How strongly can an electron–hole liquid bind?

Electrons of charge −1 and mass 1 neutralize holes of charge 1 and mass 1, in three dimensions, with Coulomb forces, in Hartree units. Both are fermions, whose numbers of flavours (spins and valleys, electrons first) are (1, 1), (1, 2), (1, 4), (2, 8) or (4, 2). We bound e, the least energy per hole over all numbers of particles.

The ratios of lower to upper bounds come from the printed numbers, and are rounded up.

Freeze one species, and let the other, with ν flavours and density ρ, move among them. By the Lieb–Thirring inequality its kinetic energy is at least K∫ρ^(5/3), with K = 0.3(6π²/(1.456ν))^(2/3)/m, where the geometric mean mass m is 1 for electrons and 1 for holes. Each step is rounded to the safe side.

Baxter's inequality bounds the whole Coulomb energy by −pΣ1/Dᵢ, Dᵢ being a moving particle's distance to the nearest frozen one, and p = 3. Add and subtract μ for each moving particle. Minimizing over ρ, the well (p/r − μ)₊ around each frozen particle costs at most w/√μ, with w = (π²/2)(0.6/K)^(3/2)p³. So e ≥ −μ − w/√μ.

Flavours | (1, 1) | (1, 2) | (1, 4) | (2, 8) | (4, 2)
electrons move: K | 3.547 | 3.547 | 3.547 | 2.235 | 1.408
w | 9.270 | 9.270 | 9.270 | 18.54 | 37.07
best μ | 2.78 | 2.78 | 2.78 | 4.41 | 7.00
e ≥ | −8.34 | −8.34 | −8.34 | −13.3 | −21.1
holes move: K | 3.547 | 2.235 | 1.408 | 0.8869 | 2.235
w | 9.270 | 18.54 | 37.07 | 74.14 | 18.54
best μ | 2.78 | 4.41 | 7.00 | 11.1 | 4.41
e ≥ | −8.34 | −13.3 | −21.1 | −33.4 | −13.3

Thomas–Fermi theory keeps the screening. By Teller's theorem its molecules lie above their separate atoms. For an atom of charge z, any screened potential zχ(br)/r with χ(0) = 1 gives E ≥ −1.6π(0.6/K)^(3/2)z^(5/2)I/√b − z²bJ/2, with I = ∫χ^(5/2)dy/√y and J = ∫χ′²dy. The best b turns that into −cz^(7/3)/K.

χ(y) | I, a Beta function | J | c ≤
(1 − y)², cut at 1 | B(1/2, 6) = 0.7388 | 4/3 | 2.376
(1 − y)⁵, cut at 1 | B(1/2, 27/2) = 0.4869 | 25/9 | 2.298
(1 + y)^(−1/2) | B(1/2, 3/4) = 2.396 | 1/8 | 2.365
(1 + y)^(−9/2) | B(1/2, 43/4) = 0.5469 | 81/40 | 2.235

By the Lieb–Oxford inequality, exchange and correlation gain at most 1.64∫ρ^(4/3). A share x of the kinetic energy caps that at 1.64²/(4xK) for each moving particle. So e ≥ −a/(1 − x) − s/x, which at best is −(√a + √s)², with the atoms' a = 2.235/K and s = 0.6724/K. Finally, split H = (T₁ + θV) + (T₂ + (1 − θ)V) to use both kinetic energies. Bounds −A and −B go with the coupling's square, so e ≥ −θ²A − (1 − θ)²B, or −AB/(A + B) at best.

Flavours | (1, 1) | (1, 2) | (1, 4) | (2, 8) | (4, 2)
electrons move: a | 0.6302 | 0.6302 | 0.6302 | 1.000 | 1.588
s | 0.1896 | 0.1896 | 0.1896 | 0.3009 | 0.4776
e ≥ | −1.52 | −1.52 | −1.52 | −2.40 | −3.81
holes move: a | 0.6302 | 1.000 | 1.588 | 2.521 | 1.000
s | 0.1896 | 0.3009 | 0.4776 | 0.7582 | 0.3009
e ≥ | −1.52 | −2.40 | −3.81 | −6.05 | −2.40
electrons' θ, by Teller | 0.50 | 0.61 | 0.71 | 0.72 | 0.39
e ≥, both, by Baxter | −4.17 | −5.13 | −5.98 | −9.52 | −8.16
e ≥, both, by Teller | −0.760 | −0.931 | −1.09 | −1.72 | −1.48

From above, distant excitons with a spherical 1s orbital and the direction-averaged reduced mass 0.5 give e ≤ −0.2500. Fermi seas at hole density n give tn^(2/3) − un^(1/3), or −u²/(4t) at best.

Flavours | (1, 1) | (1, 2) | (1, 4) | (2, 8) | (4, 2)
t, kinetic | 9.116 | 7.430 | 6.367 | 4.011 | 4.680
u, exchange | 1.861 | 1.669 | 1.516 | 1.203 | 1.324
e ≤, seas | −0.0949 | −0.0937 | −0.0902 | −0.0902 | −0.0936
best lower/best upper | 3.04 | 3.73 | 4.36 | 6.88 | 5.92

So the matter is stable, and its binding is known to within a factor that runs from 3.04 to 6.88.